A sum of squares for an Anderson impurity model on an open chain of six sites

The operator cᵢσ removes an electron of spin σ, with nᵢσ = c†ᵢσcᵢσ and nᵢ = nᵢ↑ + nᵢ↓. Summing over both spins, over all sites and over the bonds 1–2, 2–3, 3–4, 4–5, 5–6, H = −Σ t(c†ᵢσcⱼσ + h.c.) + Σ U nᵢ↑nᵢ↓ + Σ ε nᵢ. There are N particles. Enclose the lowest eigenvalue E₀ for
  t = 2 on 3–4 and 1 elsewhere; U = 2 on site 2 and 0 elsewhere; ε = −1 on site 2 and 0 elsewhere; N = 6

The aim is to write the energy as a constant plus squares A†A, whose means cannot be negative. H is unchanged by complex conjugation and ↑ ↔ ↓. Average the ground state over the group that these generate, and write ≃ between operators that then have equal means. Then H ≃ −2n₂↑ − 4c†₁↑c₂↑ − 4c†₂↑c₃↑ − 8c†₃↑c₄↑ − 4c†₄↑c₅↑ − 4c†₅↑c₆↑ + 2n₂↑n₂↓. Take
  A₁ = c₂↑ − 4c₃↑ + 4c₄↑ − 2c₅↑
    A₁†A₁ = n₂↑ + 16n₃↑ + 16n₄↑ + 4n₅↑ − (4c†₂↑c₃↑ − 4c†₂↑c₄↑ + 2c†₂↑c₅↑ + 16c†₃↑c₄↑ − 8c†₃↑c₅↑ + 8c†₄↑c₅↑ + h.c.) ≃ n₂↑ + 16n₃↑ + 16n₄↑ + 4n₅↑ − 8c†₂↑c₃↑ + 8c†₂↑c₄↑ − 4c†₂↑c₅↑ − 32c†₃↑c₄↑ + 16c†₃↑c₅↑ − 16c†₄↑c₅↑
  A₂ = 4c₁↑ − 4c₂↑ + 2c₃↑ − c₅↑ − 2n₂↓c₂↑
    A₂†A₂ = 16n₁↑ + 16n₂↑ + 4n₃↑ + n₅↑ + 20n₂↑n₂↓ − (16c†₁↑c₂↑ − 8c†₁↑c₃↑ + 4c†₁↑c₅↑ + 8c†₂↑c₃↑ − 4c†₂↑c₅↑ + 2c†₃↑c₅↑ + 8n₂↓c†₁↑c₂↑ + 4n₂↓c†₂↑c₃↑ − 2n₂↓c†₂↑c₅↑ + h.c.) ≃ 16n₁↑ + 16n₂↑ + 4n₃↑ + n₅↑ − 32c†₁↑c₂↑ + 16c†₁↑c₃↑ − 8c†₁↑c₅↑ − 16c†₂↑c₃↑ + 8c†₂↑c₅↑ − 4c†₃↑c₅↑ + 20n₂↑n₂↓ − 16n₂↑c†₁↓c₂↓ − 8n₂↑c†₂↓c₃↓ + 4n₂↑c†₂↓c₅↓
  A₃ = c†₂↑ + 4c†₃↑ + 4c†₄↑ + 2c†₅↑
    A₃†A₃ = 37 − n₂↑ − 16n₃↑ − 16n₄↑ − 4n₅↑ − (4c†₂↑c₃↑ + 4c†₂↑c₄↑ + 2c†₂↑c₅↑ + 16c†₃↑c₄↑ + 8c†₃↑c₅↑ + 8c†₄↑c₅↑ + h.c.) ≃ 37 − n₂↑ − 16n₃↑ − 16n₄↑ − 4n₅↑ − 8c†₂↑c₃↑ − 8c†₂↑c₄↑ − 4c†₂↑c₅↑ − 32c†₃↑c₄↑ − 16c†₃↑c₅↑ − 16c†₄↑c₅↑
  A₄ = 4c†₁↑ + 6c†₂↑ + 2c†₃↑ − c†₅↑ − 2n₂↓c†₂↑
    A₄†A₄ = 57 − 16n₁↑ − 36n₂↑ − 20n₂↓ − 4n₃↑ − n₅↑ + 20n₂↑n₂↓ − (24c†₁↑c₂↑ + 8c†₁↑c₃↑ − 4c†₁↑c₅↑ + 12c†₂↑c₃↑ − 6c†₂↑c₅↑ − 2c†₃↑c₅↑ − 8n₂↓c†₁↑c₂↑ − 4n₂↓c†₂↑c₃↑ + 2n₂↓c†₂↑c₅↑ + h.c.) ≃ 57 − 16n₁↑ − 56n₂↑ − 4n₃↑ − n₅↑ − 48c†₁↑c₂↑ − 16c†₁↑c₃↑ + 8c†₁↑c₅↑ − 24c†₂↑c₃↑ + 12c†₂↑c₅↑ + 4c†₃↑c₅↑ + 20n₂↑n₂↓ + 16n₂↑c†₁↓c₂↓ + 8n₂↑c†₂↓c₃↓ − 4n₂↑c†₂↓c₅↓
Let W = 5A₁†A₁ + 2A₂†A₂ + 5A₃†A₃ + 2A₄†A₄, and compare it with the energy term by term:
operator | coefficient in W | in 40H
c†₁↑c₂↑ | 2·(−32) + 2·(−48) = −160 | −160
c†₂↑c₃↑ | 5·(−8) + 2·(−16) + 5·(−8) + 2·(−24) = −160 | −160
c†₃↑c₄↑ | 5·(−32) + 5·(−32) = −320 | −320
c†₄↑c₅↑ | 5·(−16) + 5·(−16) = −160 | −160
c†₅↑c₆↑ | 0 | −160
n₂↑n₂↓ | 2·20 + 2·20 = 80 | 80
n₂↑ | 5 + 2·16 + 5·(−1) + 2·(−56) = −80 | −80
c†₂↑c₄↑ | 5·8 + 5·(−8) = 0 | 0
c†₂↑c₅↑ | 5·(−4) + 2·8 + 5·(−4) + 2·12 = 0 | 0
n₃↑ | 5·16 + 2·4 + 5·(−16) + 2·(−4) = 0 | 0
c†₃↑c₅↑ | 5·16 + 2·(−4) + 5·(−16) + 2·4 = 0 | 0
n₄↑ | 5·16 + 5·(−16) = 0 | 0
n₅↑ | 5·4 + 2 + 5·(−4) + 2·(−1) = 0 | 0
n₁↑ | 2·16 + 2·(−16) = 0 | 0
c†₁↑c₃↑ | 2·16 + 2·(−16) = 0 | 0
c†₁↑c₅↑ | 2·(−8) + 2·8 = 0 | 0
n₂↑c†₁↓c₂↓ | 2·(−16) + 2·16 = 0 | 0
n₂↑c†₂↓c₃↓ | 2·(−8) + 2·8 = 0 | 0
n₂↑c†₂↓c₅↓ | 2·4 + 2·(−4) = 0 | 0
1 | 5·37 + 2·57 = 299 | 0
So 40H ≃ W − 299 − 160c†₅↑c₆↑. As ⟨W⟩ ≥ 0 and products of n's have means in [0, 1] and the other terms in [−½, ½], E₀ ≥ (−299 − 80)/40 = −9.475.

For an upper bound, take the product (unnormalized; a ket lists its sites' occupations 0, ↑, ↓ or 2, and its own creation operators stand in the order of those sites, ↑ before ↓):
  3|20⟩ + 4|↑↓⟩ − 4|↓↑⟩ + 3|02⟩ on sites 1 and 2, with ⟨c†₁↑c₂↑⟩ = ⟨c†₁↓c₂↓⟩ = 12/25, ⟨n₂↑n₂↓⟩ = 9/50, ⟨n₂↑⟩ = ⟨n₂↓⟩ = 1/2
  |20⟩ + |↑↓⟩ − |↓↑⟩ + |02⟩ on sites 3 and 4, with ⟨c†₃↑c₄↑⟩ = ⟨c†₃↓c₄↓⟩ = 1/2
  |20⟩ + |↑↓⟩ − |↓↑⟩ + |02⟩ on sites 5 and 6, with ⟨c†₅↑c₆↑⟩ = ⟨c†₅↓c₆↓⟩ = 1/2
The blocks are created one after another. Between two of them, hopping has mean 0, and densities are independent. This gives −4·(12/25) − 12·(1/2) = −198/25 from the hopping, 2·(9/50) = 9/25 from the interaction and −2·(1/2) = −1 from the site terms. So ⟨H⟩ = −8.56.

Hence −9.475 ≤ E₀ ≤ −8.56, a gap of 12% of the energy that the trial state gains by hopping (7.92). Numerically (uncertified) E₀ ≈ −9.2314, so the upper bound has 73% of the slack.